# Superexchange as a rigorous lower bound: 5 electrons in 5 orbitals of the radical BC1[CH]O1 with its B–C2 bond stretched to 3.95 Å

The radical C₂H₄BO (SMILES BC1[CH]O1, with its heavy atoms numbered from the left), with its B–C2 bond stretched from 1.54 to 3.95 Å. We keep 5 electrons in 5 atom-centred combinations of ROHF/6-31G* orbitals of the doublet, and freeze the other 24. They are 1 = p(O), 2 = sp(B→C2), 3 = sp(C2→B), 4 = sp(C3), 5 = p(B). Only the Coulomb integrals (pp|qq) and the larger exchange integrals (pq|pq) are kept, and the mean field of the others is included in h.

H = Σ h_pq E_pq + ½ Σ (pq|rs) (E_pq E_rs − δ_qr E_ps), where E_pq = a†_p↑ a_q↑ + a†_p↓ a_q↓. It is defined by these rounded integrals, in units of 10 millihartree, with h_pq = h_qp and (pq|rs) = (qp|rs) = (rs|pq). Any others are zero.
h11 = −203, h22 = −94, h33 = −167, h44 = −151, h55 = −73, h12 = 2, h13 = −6, h14 = 10, h23 = −8, h24 = −1, h34 = 7
(11|11) = 77, (11|22) = 14, (11|33) = 29, (11|44) = 33, (11|55) = 11, (22|22) = 44, (22|33) = 20, (22|44) = 13, (22|55) = 40, (33|33) = 64, (33|44) = 26, (33|55) = 16, (44|44) = 60, (44|55) = 10, (55|55) = 48
(25|25) = 3

Proved bounds are rounded outwards, and the gaps between them come from the printed numbers. Means, estimates and other approximate numbers below are rounded one at a time, so a list of them can miss its exact total in the last digit, and one that shows as zero may just be small. The bounds and gains that are used to compare choices come from unrounded coefficients, so a proof with rounded ones can differ from them. Choices that are combined are tuned again together, so their gains do not simply add.

The aim is to bound the lowest energy E of 5 electrons from below, starting from the limit of weak hopping. Write n_p = E_pp, T_pq = E_pq + E_qp and S_p for the spin in orbital p, with numbers in place of subscripts, as in T12.

## Charges, spins and hops

An exchange integral K = (pq|pq) contributes −2K S_p·S_q − ½ K n_p n_q, and also moves a pair between the occupations (n_p, n_q) = (2, 0) and (0, 2) with the amplitude K. Adding K to the energy of each of those two makes that pair hopping a square. Dropping these squares leaves
H ≥ D + 2 T12 − 6 T13 + 10 T14 − 8 T23 − T24 + 7 T34 − 6 S2·S5,
where D depends only on the occupations. It is Σ h_pp n_p, plus (pp|pp) for each doubly occupied orbital, plus ((pp|qq) − ½ K) n_p n_q for each p < q, less K where they hold (2, 0) or (0, 2).

Writing the occupations of orbitals 1 to 5 in a row, D is lowest for 21110, where it is −530. If the hops t T_pq between two singly occupied orbitals lead to occupations that are higher by Δ and Δ′, second-order perturbation theory lowers their singlet by J ≈ 2t²/Δ + 2t²/Δ′. That is Anderson's superexchange, which is an estimate and not a bound.

| hop | t | rise in D | estimated J |
| --- | --- | --- | --- |
| T12 | 2 | 44 (to 12110) | none |
| T13 | −6 | 22 (to 11210) | none |
| T14 | 10 | 31 (to 11120) | none |
| T23 | −8 | 51 (to 22010), 14 (to 20210) | 11.65 |
| T24 | −1 | 41 (to 22100), 34 (to 20120) | 0.11 |
| T34 | 7 | 21 (to 21200), 51 (to 21020) | 6.59 |

## A trial state

H is small enough to diagonalize numerically, so we use the ground state to choose the total spin and up to six ways to pair the spins. Start from a spin state Φ with the occupations 21110, creating the electrons in the order of their orbitals. A bracket [pq] means that the spins of p and q are ↑↓ − ↓↑, and any other lone spin is up. Then mix in the hops, with amplitudes that are tuned between 0 and twice the estimate −t/Δ, and rounded:
Φ = 10[23] − [24]
X = −0.07 E21 + 0.21 E31 − 0.33 E41 + 0.15 E23 + 0.4 E32 + 0.03 E24 − 0.24 E34 − 0.12 E43
ψ = (1 + X + X²/2) Φ
Summing exactly over its determinants gives, for the main couplings and hops,
⟨S2·S3⟩ ≈ −0.53, ⟨S3·S4⟩ ≈ −0.06
⟨T13⟩ ≈ 0.30, ⟨T14⟩ ≈ −0.49, ⟨T23⟩ ≈ 1.45, ⟨T34⟩ ≈ −0.41
The hops contribute −22.0374 to its energy and the rest of H −521.6527, both rounded up, so E ≤ −543.69.

## Completing the square on each hop

When orbitals p and q hold two electrons, T_pq connects only their singlet |s⟩ to |20⟩ and |02⟩, each with the amplitude √2. For any α, α′ > 0 take the vectors x = α|20⟩ + √2 t|s⟩ and y = α′|02⟩ + √2 t|s⟩. The nonnegative operator xx†/α + yy†/α′ is then that part of t T_pq, plus α|20⟩⟨20| + α′|02⟩⟨02| + J|s⟩⟨s|. When they hold one or three electrons, T_pq has the eigenvalues ±1, so t T_pq + |t| ≥ 0. Altogether,
t T_pq ≥ −F(n_p, n_q) − J |s⟩⟨s|, with J = 2t²/α + 2t²/α′,
where F(2, 0) = α, F(0, 2) = α′, F = |t| when n_p + n_q is odd, and F = 0 otherwise. On singly occupied orbitals |s⟩⟨s| = ¼ − S_p·S_q.

A larger α gives a smaller J, but it is taken from the energy of the ionic occupations, which mustn't sink below the rest. So α can be about Δ, less |t| for each other hop that the transfer leaves with an odd number of electrons, plus the spin energy that the transfer destroys. Occupations with two transfers limit the sum of two α, and at a fixed sum, Σ t²/α is least with each α in proportion to |t|. These values were tuned numerically, and each J is rounded up. To allow for rounding, the tuning for a proof keeps 1.5 millihartree to spare on all the occupations but those of Φ.

| hop | Σ of the sizes of the other hops at its ends | α | α′ | J |
| --- | --- | --- | --- | --- |
| T12 | 25 | 2.4 | 42 | 3.53 |
| T13 | 27 | 24 | 25 | 5.88 |
| T14 | 16 | 15 | 77 | 15.94 |
| T23 | 16 | 37 | 16 | 11.46 |
| T24 | 27 | 29 | 4.5 | 0.52 |
| T34 | 25 | 16 | 30 | 9.4 |

A hop that has an odd number of electrons in 21110 itself would lose a whole |t| there. But its two values of F need only have a product of at least t², so move most of the cost to the other side:
T12: F(1, 2) = 7.5 and F(2, 1) = 0.54
T13: F(1, 2) = 10 and F(2, 1) = 3.6
T14: F(1, 2) = 25 and F(2, 1) = 4

Now H is at least D − Σ F plus spin terms. These are −J/4 for each hop whose orbitals are both singly occupied, and the Heisenberg model
3.53 S1·S2 + 5.88 S1·S3 + 15.94 S1·S4 + 11.46 S2·S3 + 0.52 S2·S4 − 6 S2·S5 + 9.4 S3·S4

## Bounding the spins

In 21110 only orbitals 2, 3 and 4 have spins, so concentrate on the couplings among those, and bound each of the others by itself. Each S_p·S_q lies between −¾ and ¼, which gives about −16.04. But a spin can't satisfy all its couplings at once, so split the model into clusters and bound each whole. Three spins with the couplings a, b and c have their lowest doublet at −(a + b + c)/4 − ½ √(a² + b² + c² − ab − bc − ca), because adding (a + b + c)/4 leaves an operator whose square is constant on doublets.

- 11.46 S2·S3 + 0.52 S2·S4 + 9.4 S3·S4 has a, b, c = 11.46, 0.52, 9.4, so the lowest doublet is near −10.38 and the state with all spins up near 5.35. It is at least −10.38.

With −J/4 for each hop between lone spins, summed and rounded down, the spin terms in 21110 are at least −10.38 − 5.35 = −15.73.

## Checking the occupations

An empty or doubly occupied orbital has no spin, so it drops out of its clusters, and what is left of each is bounded in the same way, rounding down. What remains is a classical problem: to find the lowest total among the 51 ways to occupy the orbitals. The closest contenders are these.

| occupations | D − D(21110) | Σ F | spin terms, at least | total |
| --- | --- | --- | --- | --- |
| 21110 | 0 | 8.14 | −15.73 | −23.87 |
| 11210 | 22 | 25 | −20 | −23 |
| 20201 | 28 | 49.4 | 0 | −21.4 |
| 10211 | 29 | 36 | −15.95 | −22.95 |
| 11120 | 31 | 33 | −20.88 | −22.88 |
| 22100 | 41 | 62.6 | 0 | −21.6 |
| 22010 | 51 | 73 | 0 | −22 |
| 12020 | 84 | 105.5 | 0 | −21.5 |
| 00221 | 101 | 122.5 | 0 | −21.5 |
| 02120 | 118 | 140 | 0 | −22 |

The other 41 have totals of at least −20.4. Hence E ≥ −530 − 23.87 = −553.87.

The lower bound is at most 10.18 below the upper bound. Evaluating each nonnegative part in ψ shows where that slack lies.

| part | slack |
| --- | --- |
| the squares for T13 | 1.98 |
| the squares for T14 | 1.00 |
| the squares for T23 | 1.02 |
| the squares for T34 | 1.87 |
| the squares for the weaker hops | 0.59 |
| the squares for pair hopping | 0.11 |
| the bounds on the spin terms | 1.72 |
| occupations whose total isn't the lowest | 1.89 |

## Letting α depend on the other orbitals

A transfer can cost much less once other electrons have moved, and a single α has to respect the cheapest case. The least rise in D for each of the main hops between lone spins, first from 21110 and then from any occupations with one electron at each of its ends, is: T23, 14 and −64; T24, 34 and −64; T34, 21 and 20.

The other orbitals' occupations commute with T_pq, so its squares may depend on them. When they differ from those in 21110, use other values β and β′ in place of α and α′. The singlet then costs 2t²/β + 2t²/β′, and any excess over J, rounded up, becomes F(1, 1).

With everything optimized again and nothing rounded, the bound would be about −553.15 without any β. From there, using β for one hop would gain (computed, not proved): T23, 1.43; T24, 0.00; T34, 0.98. Doing it for all of these would gain 1.74. A hop can help with others though not alone, so start from all of them, and leave out each in turn, smallest gain first, if nine tenths of that total remains. Do it for T23 and T34.

| hop | α | α′ | J | β, β′ and F(1, 1) |
| --- | --- | --- | --- | --- |
| T12 | 2.8 | 50 | 3.02 | none |
| T13 | 16 | 32 | 6.75 | none |
| T14 | 16 | 67 | 15.49 | none |
| T23 | 43 | 20 | 9.38 | 32, 14, 3.77 |
| T24 | 27 | 7.1 | 0.36 | none |
| T34 | 16 | 46 | 8.26 | 15, 32, 1.34 |

T12: F(1, 2) = 11 and F(2, 1) = 0.37
T13: F(1, 2) = 9.7 and F(2, 1) = 3.72
T14: F(1, 2) = 22 and F(2, 1) = 4.55

The clusters become
- 9.38 S2·S3 + 0.36 S2·S4 + 8.26 S3·S4 has a, b, c = 9.38, 0.36, 8.26, so the lowest doublet is near −8.76 and the state with all spins up near 4.50. It is at least −8.76.

With −J/4 for each hop between lone spins, summed and rounded down, the spin terms in 21110 are at least −8.76 − 4.5 = −13.26.

| occupations | D − D(21110) | Σ F | spin terms, at least | total |
| --- | --- | --- | --- | --- |
| 21110 | 0 | 8.64 | −13.26 | −21.9 |
| 20111 | 8 | 21.41 | −8.27 | −21.68 |
| 20210 | 14 | 35.35 | 0 | −21.35 |
| 21200 | 21 | 41.37 | 0 | −20.37 |
| 11210 | 22 | 24.7 | −18.88 | −21.58 |
| 10211 | 29 | 33.7 | −15.5 | −20.2 |
| 11120 | 31 | 33.77 | −19.17 | −21.94 |
| 22100 | 41 | 61.72 | 0 | −20.72 |
| 21020 | 51 | 71.37 | 0 | −20.37 |
| 22010 | 51 | 71.55 | 0 | −20.55 |

The other 41 have totals of at least −20. Hence E ≥ −530 − 21.94 = −551.94.

The lower bound is at most 8.25 below the upper bound. Evaluating each nonnegative part in ψ shows where that slack lies.

| part | slack |
| --- | --- |
| the squares for T13 | 1.85 |
| the squares for T14 | 1.25 |
| the squares for T23 | 0.48 |
| the squares for T34 | 1.70 |
| the squares for the weaker hops | 0.58 |
| the squares for pair hopping | 0.11 |
| the bounds on the spin terms | 1.72 |
| occupations whose total isn't the lowest | 0.56 |

## Result

So −551.94 ≤ E ≤ −543.69 is proved for this Hamiltonian. The window is 8.25 wide (about 83 millihartree). Diagonalizing in floating point gives E ≈ −543.89, which isn't part of the proof.

# The same method for two C–H σ bonds and one empty orbital of methylmagnesium chloride with its C–H4, C–H5 and C–H6 bonds stretched to 2.25 Å

Methylmagnesium chloride (CH₃ClMg, SMILES C[Mg]Cl), with its C–H4, C–H5 and C–H6 bonds stretched from 1.09 to 2.25 Å. We keep 4 electrons in 5 atom-centred combinations of RHF/6-31G orbitals, and freeze the other 34. They are 1 = p(C→H4), 2 = s(H4), 3 = p(C→H5), 4 = s(H5), 5 = sp(Mg). Only the Coulomb integrals (pp|qq) and the larger exchange integrals (pq|pq) are kept, and the mean field of the others is included in h.

H = Σ h_pq E_pq + ½ Σ (pq|rs) (E_pq E_rs − δ_qr E_ps), where E_pq = a†_p↑ a_q↑ + a†_p↓ a_q↓. It is defined by these rounded integrals, in units of 5 millihartree, with h_pq = h_qp and (pq|rs) = (qp|rs) = (rs|pq). Any others are zero.
h11 = −278, h22 = −220, h33 = −278, h44 = −220, h55 = −119, h12 = −16, h13 = −4, h14 = 1, h15 = 6, h23 = 1, h24 = 1, h25 = 4, h34 = −16, h35 = 6, h45 = 4
(11|11) = 119, (11|22) = 54, (11|33) = 104, (11|44) = 45, (11|55) = 37, (22|22) = 125, (22|33) = 45, (22|44) = 29, (22|55) = 27, (33|33) = 119, (33|44) = 54, (33|55) = 37, (44|44) = 125, (44|55) = 27, (55|55) = 56
(13|13) = 7

The aim is to bound the lowest energy E of 4 electrons from below, starting from the limit of weak hopping.

## Charges, spins and hops

An exchange integral K = (pq|pq) contributes −2K S_p·S_q − ½ K n_p n_q, and also moves a pair between the occupations (n_p, n_q) = (2, 0) and (0, 2) with the amplitude K. Adding K to the energy of each of those two makes that pair hopping a square. Dropping these squares leaves
H ≥ D − 16 T12 − 4 T13 + T14 + 6 T15 + T23 + T24 + 4 T25 − 16 T34 + 6 T35 + 4 T45 − 14 S1·S3,
where D depends only on the occupations. It is Σ h_pp n_p, plus (pp|pp) for each doubly occupied orbital, plus ((pp|qq) − ½ K) n_p n_q for each p < q, less K where they hold (2, 0) or (0, 2).

Writing the occupations of orbitals 1 to 5 in a row, D is lowest for 11110, where it is −668.5.

| hop | t | rise in D | estimated J |
| --- | --- | --- | --- |
| T12 | −16 | 78.5 (to 20110), 57.5 (to 02110) | 15.43 |
| T13 | −4 | 11.5 (to 21010), 11.5 (to 01210) | 5.57 |
| T14 | 1 | 87.5 (to 21100), 66.5 (to 01120) | 0.05 |
| T15 | 6 | 50.5 (to 01111) | none |
| T23 | 1 | 66.5 (to 12010), 87.5 (to 10210) | 0.05 |
| T24 | 1 | 96 (to 12100), 96 (to 10120) | 0.04 |
| T25 | 4 | 74 (to 10111) | none |
| T34 | −16 | 78.5 (to 11200), 57.5 (to 11020) | 15.43 |
| T35 | 6 | 50.5 (to 11011) | none |
| T45 | 4 | 74 (to 11101) | none |

## A trial state

H is small enough to diagonalize numerically, so we use the ground state to choose the total spin and up to six ways to pair the spins. Start from a spin state Φ with the occupations 11110, creating the electrons in the order of their orbitals. A bracket [pq] means that the spins of p and q are ↑↓ − ↓↑. Then mix in the hops, with amplitudes that are tuned between 0 and twice the estimate −t/Δ, and rounded:
Φ = 5[12][34] − [13][24]
X = 0.21 E12 + 0.26 E21 + 0.14 E13 + 0.14 E31 − 0.01 E14 − 0.01 E41 − 0.13 E51 − 0.01 E23 − 0.01 E32 − 0.02 E24 − 0.02 E42 − 0.08 E52 + 0.21 E34 + 0.26 E43 − 0.13 E53 − 0.08 E54
ψ = (1 + X + X²/2) Φ
Summing exactly over its determinants gives, for the main couplings and hops,
⟨S1·S2⟩ ≈ −0.62, ⟨S1·S3⟩ ≈ 0.08, ⟨S3·S4⟩ ≈ −0.62
⟨T12⟩ ≈ 1.33, ⟨T15⟩ ≈ −0.28, ⟨T34⟩ ≈ 1.33, ⟨T35⟩ ≈ −0.28
The hops contribute −48.3779 to its energy and the rest of H −649.5621, both rounded up, so E ≤ −697.94.

## Completing the square on each hop

These values were tuned numerically, and each J is rounded up.

| hop | Σ of the sizes of the other hops at its ends | α | α′ | J |
| --- | --- | --- | --- | --- |
| T12 | 17 | 51 | 65 | 17.92 |
| T13 | 46 | 6 | 6 | 10.67 |
| T14 | 47 | 28 | 28 | 0.15 |
| T15 | 35 | 3.2 | 43 | 24.18 |
| T23 | 47 | 28 | 28 | 0.15 |
| T24 | 42 | 2 | 2 | 2 |
| T25 | 34 | 5.5 | 52 | 6.44 |
| T34 | 17 | 51 | 65 | 17.92 |
| T35 | 35 | 3.2 | 43 | 24.18 |
| T45 | 34 | 5.5 | 52 | 6.44 |

A hop that has an odd number of electrons in 11110 itself would lose a whole |t| there. But its two values of F need only have a product of at least t², so move most of the cost to the other side:
T15: F(0, 1) = 19 and F(1, 0) = 1.9
T25: F(0, 1) = 14 and F(1, 0) = 1.15
T35: F(0, 1) = 19 and F(1, 0) = 1.9
T45: F(0, 1) = 14 and F(1, 0) = 1.15

Now H is at least D − Σ F plus spin terms. These are −J/4 for each hop whose orbitals are both singly occupied, and the Heisenberg model
17.92 S1·S2 − 3.33 S1·S3 + 0.15 S1·S4 + 24.18 S1·S5 + 0.15 S2·S3 + 2 S2·S4 + 6.44 S2·S5 + 17.92 S3·S4 + 24.18 S3·S5 + 6.44 S4·S5

## Bounding the spins

In 11110 only orbitals 1, 2, 3 and 4 have spins, so concentrate on the couplings among those, and bound each of the others by itself. Each S_p·S_q lies between −¾ and ¼, which gives about −29.44. But a spin can't satisfy all its couplings at once, so split the model into clusters and bound each whole. The formula for three spins also gives the lowest singlet of four spins, with a, b, c = J12 + J34, J13 + J24, J14 + J23 in terms of their couplings. Every level of four spins that isn't a singlet appears among the four states with one spin down.

- 17.92 S1·S2 − 3.33 S1·S3 + 0.15 S1·S4 + 0.15 S2·S3 + 2 S2·S4 + 17.92 S3·S4 has a, b, c = 35.84, −1.33, 0.3, so the lowest singlet is near −26.89, the lowest state with one spin down near −9.37 and the state with all spins up near 8.70. It is at least −26.9.

With −J/4 for each hop between lone spins, summed and rounded down, the spin terms in 11110 are at least −26.9 − 12.21 = −39.11.

## Checking the occupations

What remains is a classical problem: to find the lowest total among the 45 ways to occupy the orbitals. The closest contenders are these.

| occupations | D − D(11110) | Σ F | spin terms, at least | total |
| --- | --- | --- | --- | --- |
| 11110 | 0 | 6.1 | −39.11 | −45.21 |
| 11011 and one more with the same numbers | 50.5 | 40 | −55.57 | −45.07 |
| 11020 and one more with the same numbers | 57.5 | 80.55 | −17.92 | −40.97 |
| 20011 and one more with the same numbers | 76.5 | 114 | −6.44 | −43.94 |
| 20020 and one more with the same numbers | 89.5 | 132.7 | 0 | −43.2 |
| 02020 | 154.5 | 197 | 0 | −42.5 |
| 20002 and one more with the same numbers | 190.5 | 232 | 0 | −41.5 |

The other 33 have totals of at least −36. Hence E ≥ −668.5 − 45.21 = −713.71.

The lower bound is at most 15.77 below the upper bound.

| part | slack |
| --- | --- |
| the squares for T12 | 1.78 |
| the squares for T15 | 0.65 |
| the squares for T34 | 1.78 |
| the squares for T35 | 0.65 |
| the squares for the weaker hops | 4.68 |
| the squares for pair hopping | 0.15 |
| the bounds on the spin terms | 1.30 |
| occupations whose total isn't the lowest | 4.77 |
| rounding of the total and of the rows above | 0.01 |

## Letting α depend on the other orbitals

The least rise in D for each of the main hops between lone spins, first from 11110 and then from any occupations with one electron at each of its ends, is: T12, 57.5 and 11; T13, 11.5 and −6.5; T14, 66.5 and 29; T23, 66.5 and 29; T24, 96 and 78; T34, 57.5 and 11.

The other orbitals' occupations commute with T_pq, so its squares may depend on them. When they differ from those in 11110, use other values β and β′ in place of α and α′.

With everything optimized again and nothing rounded, the bound would be about −713.19 without any β. From there, using β for one hop would gain (computed, not proved): T12, 3.97; T13, 1.69; T14, 0.02; T23, 0.02; T24, 0.38; T34, 3.97. Doing it for all of these would gain 7.16. A hop can help with others though not alone, so start from all of them, and leave out each in turn, smallest gain first, if nine tenths of that total remains. Do it for T12 and T34.

| hop | α | α′ | J | β, β′ and F(1, 1) |
| --- | --- | --- | --- | --- |
| T12 | 80 | 59 | 15.08 | 39, 65, 5.93 |
| T13 | 7.2 | 7.2 | 8.89 | none |
| T14 | 23 | 24 | 0.18 | none |
| T15 | 5.4 | 59 | 14.56 | none |
| T23 | 24 | 23 | 0.18 | none |
| T24 | 4.1 | 4.1 | 0.98 | none |
| T25 | 5.6 | 49 | 6.37 | none |
| T34 | 80 | 59 | 15.08 | 39, 65, 5.93 |
| T35 | 5.4 | 59 | 14.56 | none |
| T45 | 5.6 | 49 | 6.37 | none |

T15: F(0, 1) = 19 and F(1, 0) = 1.9
T25: F(0, 1) = 18 and F(1, 0) = 0.89
T35: F(0, 1) = 19 and F(1, 0) = 1.9
T45: F(0, 1) = 18 and F(1, 0) = 0.89

The clusters become
- 15.08 S1·S2 − 5.11 S1·S3 + 0.18 S1·S4 + 0.18 S2·S3 + 0.98 S2·S4 + 15.08 S3·S4 has a, b, c = 30.16, −4.13, 0.36, so the lowest singlet is near −22.74, the lowest state with one spin down near −8.66 and the state with all spins up near 6.60. It is at least −22.74.

With −J/4 for each hop between lone spins, summed and rounded down, the spin terms in 11110 are at least −22.74 − 10.1 = −32.84.

| occupations | D − D(11110) | Σ F | spin terms, at least | total |
| --- | --- | --- | --- | --- |
| 11110 | 0 | 5.58 | −32.84 | −38.42 |
| 21010 and one more with the same numbers | 11.5 | 48.38 | −0.99 | −37.87 |
| 11011 and one more with the same numbers | 50.5 | 45.93 | −42.69 | −38.12 |
| 11020 and one more with the same numbers | 57.5 | 80.32 | −15.08 | −37.9 |
| 20011 and one more with the same numbers | 76.5 | 107.2 | −6.38 | −37.08 |
| 20110 and one more with the same numbers | 78.5 | 101.12 | −15.08 | −37.7 |
| 20020 and one more with the same numbers | 89.5 | 126.3 | 0 | −36.8 |
| 02020 | 154.5 | 189.2 | 0 | −34.7 |
| 20002 and one more with the same numbers | 190.5 | 226.2 | 0 | −35.7 |

The other 29 have totals of at least −21.07. Hence E ≥ −668.5 − 38.42 = −706.92.

The lower bound is at most 8.98 below the upper bound.

| part | slack |
| --- | --- |
| the squares for T12 | 0.86 |
| the squares for T15 | 0.65 |
| the squares for T34 | 0.86 |
| the squares for T35 | 0.65 |
| the squares for the weaker hops | 3.98 |
| the squares for pair hopping | 0.15 |
| the bounds on the spin terms | 0.77 |
| occupations whose total isn't the lowest | 1.06 |

## Result

So −706.92 ≤ E ≤ −697.94 is proved for this Hamiltonian. The window is 8.98 wide (about 45 millihartree). Diagonalizing in floating point gives E ≈ −698.41, which isn't part of the proof.